Temple's bound for He₂H₂⁵⁺ as a piece of the simple cubic lattice

Nuclei 1–4, of charges 2, 1, 1, 2, are fixed at (0,0,0), (0,0,1), (0,1,1) and (1,1,1), in units of 2. An electron in ℝ³, at distances r₁, …, r₄ from them, has H = −½Δ − 2/r₁ − 1/r₂ − 1/r₃ − 2/r₄ in atomic units. We enclose its ground energy E from a trial function's mean ⟨H⟩ and variance σ².

Bounds are rounded outwards (lower ones down, upper ones up), and gaps come from the printed numbers. Each basis's ⟨H⟩ and Eckart's numerator are rounded up, and ρ and Eckart's denominator down.

The point group C₂ makes the sites within {1,4} and {2,3} equivalent. The distances, which the sums use unrounded, are
site | to 1 | to 2 | to 3 | to 4 | others' charge/distance, summed | ⟨H⟩ in its 1s orbital
1 | 0 | 2 | 2.83 | 3.46 | 1.43 | −3.43
2 | 2 | 0 | 2 | 2.83 | 2.21 | −2.62

The ground state has no node, so the group leaves it unchanged, and all trial functions below are invariant too. If ρ is at most the next level of that symmetry, then ⟨(H−E)(H−ρ)⟩ ≥ 0, so E ≥ ⟨H⟩ − σ²/(ρ − ⟨H⟩) once ⟨H⟩ < ρ. Birman–Schwinger with N Sturmian shells on each of the 4 sites and a bounded tail certifies these floors under the first three such levels:
N | lowest | second | third | time
2 | −5.56 | −3.67 | −2.86 | 20 ms
4 | −4.04 | −2.86 | −2.11 | 30 ms
6 | −3.69 | −2.75 | −2.03 | 80 ms
8 | −3.60 | −2.71 | −2.01 | 0.2 s
12 | −3.542 | −2.685 | −1.996 | 4.6 s
So take ρ = −2.69.

As a first trial function u, add up
e^(−0.3rᵢ²) + 10e^(−1.5rᵢ²) + 9e^(−10rᵢ²) for i = 1,4;
e^(−1.5rᵢ²) for i = 2,3.
With T = −½Δ and V = T − H, normalized u has ⟨T⟩ = 2.199, ⟨V⟩ = 5.619, ‖Tu‖² = 16.86, 2⟨Tu,Vu⟩ = 47.23 and ⟨V²⟩ = 46.73. So ⟨H⟩ is in [−3.420, −3.419] and σ² = ‖Hu‖² − ⟨H⟩² ≈ 16.86 − 47.23 + 46.73 − 11.69, from unrounded integrals, is at most 4.68, which gives E ≥ −3.420 − 4.68/0.729 ≥ −9.84.

Now give each site Gaussians with exponents 0.08×2.5ʲ, j = 0–31 for s, 1–10 for p, 1–6 for d and 2–4 for f, and keep their combinations of that symmetry; the interval integrals take 3.8 s. Temple uses the Ritz vector, and Lehmann's bound is Temple's maximized over the basis, which grows in j or in angular momentum, whichever gives the smaller σ². The split is the percentage of σ² within 0.06 of a site, from 0.06 to 0.6, and beyond 0.6 (uncertified).
basis | size | ⟨H⟩ | σ² ≤ | split | Temple | Lehmann | its gap/(−E)
s, j≤3 | 8 | −3.294 | 3.28 | 35/54/11 | −8.73 | −6.18 | 82%
s, j≤6 | 14 | −3.476 | 2.84 | 84/14/2 | −7.09 | −5.09 | 46%
s, j≤10 | 22 | −3.482 | 0.638 | 88/2/10 | −4.29 | −4.11 | 18%
s, j≤15 | 32 | −3.482 | 0.134 | 45/8/47 | −3.66 | −3.64 | 4.5%
sp, j≤15 | 92 | −3.5143 | 0.0634 | 88/1/11 | −3.592 | −3.577 | 1.8%
sp, j≤20 | 102 | −3.5143 | 0.0135 | 43/4/53 | −3.531 | −3.530 | 0.45%
spd, j≤20 | 162 | −3.51615 | 0.00618 | 92/<1/8 | −3.5237 | −3.5231 | 0.20%
spd, j≤25 | 172 | −3.51615 | 0.00109 | 53/3/44 | −3.5175 | −3.5175 | 0.038%
spd, j≤31 | 184 | −3.516152 | 0.000556 | 8/5/87 | −3.51683 | −3.51677 | 0.018%
spdf, j≤31 | 226 | −3.516228 | 0.000107 | 37/8/55 | −3.51636 | −3.51635 | 0.0035%
In the last row Temple's bound is 0.000107/0.826 ≈ 0.00013 under ⟨H⟩, and beats the Sturmian floor −3.542.

Raising the top exponent from 7.3×10⁶ to 7.1×10⁸ divides σ² by 5.7 and lifts Temple's bound by 0.0062, while the unrounded ⟨H⟩ moves by less than 10⁻⁹. A missing cusp costs variance in proportion to (charge × ψ)² at the site. The best ψ has |ψ| = 1.0 at {1,4} and |ψ| = 0.14 at {2,3}, which, counting every site, predicts shares of 100% and <1%; within 0.06 of the sites, the row spd, j≤20 has 100% and <1%. In the row s, j≤6, Lehmann's vector cuts Temple's error, measured from −3.516228, 2.3-fold although only 57% of it is the wanted state; 36% is the last row's second Ritz state, at −2.67.

Leaving out some of the 226 functions moves the two unrounded bounds as follows:
left out | ⟨H⟩ rises by | Lehmann falls by
j>10 | 2.6×10⁻⁵ | 0.17
exponents up to 0.2 | 0.00016 | 0.00054
p | 0.0076 | 0.014
d | 0.0015 | 0.0041
f | 7.6×10⁻⁵ | 0.00042
those on {1,4} | 0.36 | 0.23
those on {2,3} | 0.0052 | 0.0044

The second level's floor from N = 2, −3.67, is under E itself and can't serve as ρ. With ρ = −2.86 from N = 4, Temple's last gap would be 0.00016 in place of 0.00013. Ignoring symmetry, ρ couldn't exceed the first excited level, about −3.4351 (uncertified), which would widen the gap at least 10-fold. Lehmann's method with two levels under ρ = −2 gives E ≥ −3.51630. Its floor for the second level of this symmetry, with the second Ritz value, puts that level in [−2.67214, −2.67201], which is [0.84408, 0.84429] above E. By Eckart's inequality, at most (⟨H⟩ − E)/(ρ − E) ≤ 7.2×10⁻⁵/0.826 ≤ 8.8×10⁻⁵ of the last Ritz vector's squared norm lies outside the true state. Altogether −3.5163 ≤ E ≤ −3.516228.